3 to 23 fermions held together by a linear potential

N identical fermions move in the three-dimensional continuum at zero total momentum, with H = Σpᵢ²/2m + Σv(rᵢⱼ) over all pairs and v(r) = r. Units are ħ = m = 1. They have two spin states. Bound the bottom E of the spectrum when these hold 2 + 1, 3 + 3, 9 + 5 or 20 + 3 particles.

Bounds are rounded outwards (lower ones down, upper ones up), with each boson energy in the summary rounded up. Gaps come from the printed numbers.

Pairs. At zero total momentum H is the sum over pairs of ap² + v with a = 2/N (Hall–Post), so an even pair is above that operator's lowest even level, and an odd pair above its lowest odd one. Even pairs outnumber odd ones by at most Σ(column − row) over the Young diagram whose columns are the spin populations.
Stars. H is also half the sum, over each choice of a central particle, of the others moving independently around it in ap² + v with a = 1/(N − 1) (Lévy-Leblond). They must fill its levels by Pauli's rule. Let Fₙ be the sum of the lowest n states; labels such as 1p count the levels within a partial wave. A spin state with n particles then contributes [(N − n)Fₙ + nFₙ₋₁]/2.
Upper bounds come from determinants of oscillator orbitals, the lowest being exp(−r²/2s), filled in the order x, y, z, xx, xy, xz, yy, …. With Q quanta, their internal kinetic energy is (Q + (3/2)(N − 1))/2s, and their potential energy is a sum of Talmi integrals Iₖ, the means of v in the densities r²ᵏ exp(−r²/2s). As v is concave in r², any tangent α + λr² lies above it, and that solvable problem bounds E from the same side (envelope theory).

N = 2 + 1. At a = 2/3 the even and odd levels are at least 2.042 and 2.936. The diagram gives 0, so on average at least 1.5 of the 3 pairs are odd, and E ≥ 1.5 × 2.042 + 1.5 × 2.936 ≥ 7.467. At a = 1/2 the lowest states are at or above 1.855 (1s) and 2.667 (1p ×3), so E ≥ 0.5 F₂ + 2 F₁ = 0.5 × 4.522 + 2 × 1.855 ≥ 5.971. The determinant has Q = 1 and ⟨H⟩ = 2/s + (3/2)I₀ + (3/2)I₁. At s = 0.8, I₀, I₁, … ≈ 1.4273, 1.9031, so ⟨H⟩ ≈ 2.500 + 4.996 and E ≤ 7.496. The tangent at r = 1.75 has α ≈ 0.8750 and λ ≈ 0.2857, so E ≤ 3α + 4√(6λ) ≤ 7.863.

N = 3 + 3. At a = 1/3 the even and odd levels are at least 1.621 and 2.330. The diagram gives −3, so at least 9 of the 15 pairs are odd, and E ≥ 6 × 1.621 + 9 × 2.330 ≥ 30.69. At a = 1/5 the lowest states are at or above 1.367 (1s) and 1.965 (1p ×3), so E ≥ 3 F₃ + 3 F₂ = 3 × 5.297 + 3 × 3.332 ≥ 25.88. The determinant has Q = 4 and ⟨H⟩ = 5.75/s + 5I₀ + 8I₁ + 2I₂. At s = 0.526, I₀, I₁, … ≈ 1.15735, 1.54313, 1.85175, so ⟨H⟩ ≈ 10.93 + 21.84 and E ≤ 32.77. The tangent at r = 1.52 has α ≈ 0.7600 and λ ≈ 0.3289, so E ≤ 15α + 11.5√(12λ) ≤ 34.25.

N = 9 + 5. At a = 1/7 the even and odd levels are at least 1.222 and 1.757. The diagram gives −41, so at least 66 of the 91 pairs are odd, and E ≥ 25 × 1.222 + 66 × 1.757 ≥ 146.5. At a = 1/13 the lowest states are at or above 0.994 (1s), 1.429 (1p ×3), 1.738 (2s) and 1.806 (1d ×5), so E ≥ 2.5 F₉ + 4.5 F₈ + 4.5 F₅ + 2.5 F₄ = 2.5 × 14.243 + 4.5 × 12.437 + 4.5 × 7.019 + 2.5 × 5.281 ≥ 136.3. The determinant has Q = 18 and ⟨H⟩ = 18.75/s + 16I₀ + (891/16)I₁ − (153/16)I₂ + (417/16)I₃ + (45/16)I₄. At s = 0.322, I₀, I₁, … ≈ 0.90552, 1.2074, 1.4488, 1.6558, 1.8398, so ⟨H⟩ ≈ 58.23 + 116.20 and E ≤ 174.5. The tangent at r = 1.33 has α ≈ 0.6650 and λ ≈ 0.3759, so E ≤ 91α + 37.5√(28λ) ≤ 182.2.

N = 20 + 3. At a = 2/23 the even and odd levels are at least 1.035 and 1.489. The diagram gives −190, so on average at least 221.5 of the 253 pairs are odd, and E ≥ 31.5 × 1.035 + 221.5 × 1.489 ≥ 362.4. At a = 1/22 the lowest states are at or above 0.834 (1s), 1.199 (1p ×3), 1.458 (2s), 1.516 (1d ×5), 1.743 (2p ×3) and 1.802 (1f ×7), so E ≥ 1.5 F₂₀ + 10 F₁₉ + 10 F₃ + 1.5 F₂ = 1.5 × 31.312 + 10 × 29.510 + 10 × 3.232 + 1.5 × 2.033 ≥ 377.4. The determinant has Q = 47 and ⟨H⟩ = 40/s + (35/2)I₀ + (5791/32)I₁ − (2715/16)I₂ + (1225/4)I₃ − (3045/16)I₄ + (3465/32)I₅. At s = 0.25, I₀, I₁, … ≈ 0.79788, 1.0638, 1.2766, 1.4590, 1.6211, 1.7685, so ⟨H⟩ ≈ 160.0 + 319.7 and E ≤ 479.7. The tangent at r = 1.32 has α ≈ 0.6600 and λ ≈ 0.3788, so E ≤ 253α + 80√(46λ) ≤ 501.0.

Summary. The first bound puts every pair in the even level. The gap is between the best lower bound and the upper one, relative to the trial state's kinetic energy.
N | no Pauli rule | parity | stars | upper bound | gap
2 + 1 | 6.126 | 7.467 | 5.971 | 7.496 | 1.2% (parity)
3 + 3 | 24.31 | 30.69 | 25.88 | 32.77 | 19% (parity)
9 + 5 | 111.2 | 146.5 | 136.3 | 174.5 | 48% (parity)
20 + 3 | 261.8 | 362.4 | 377.4 | 479.7 | 64% (stars)
Subtracting the energy of a Gaussian state of as many bosons proves that antisymmetry costs at least 7.467 − 6.146 = 1.321 for N = 3, 30.69 − 24.39 = 6.30 for N = 6, 146.5 − 111.6 = 34.9 for N = 14 and 377.4 − 262.9 = 114.5 for N = 23.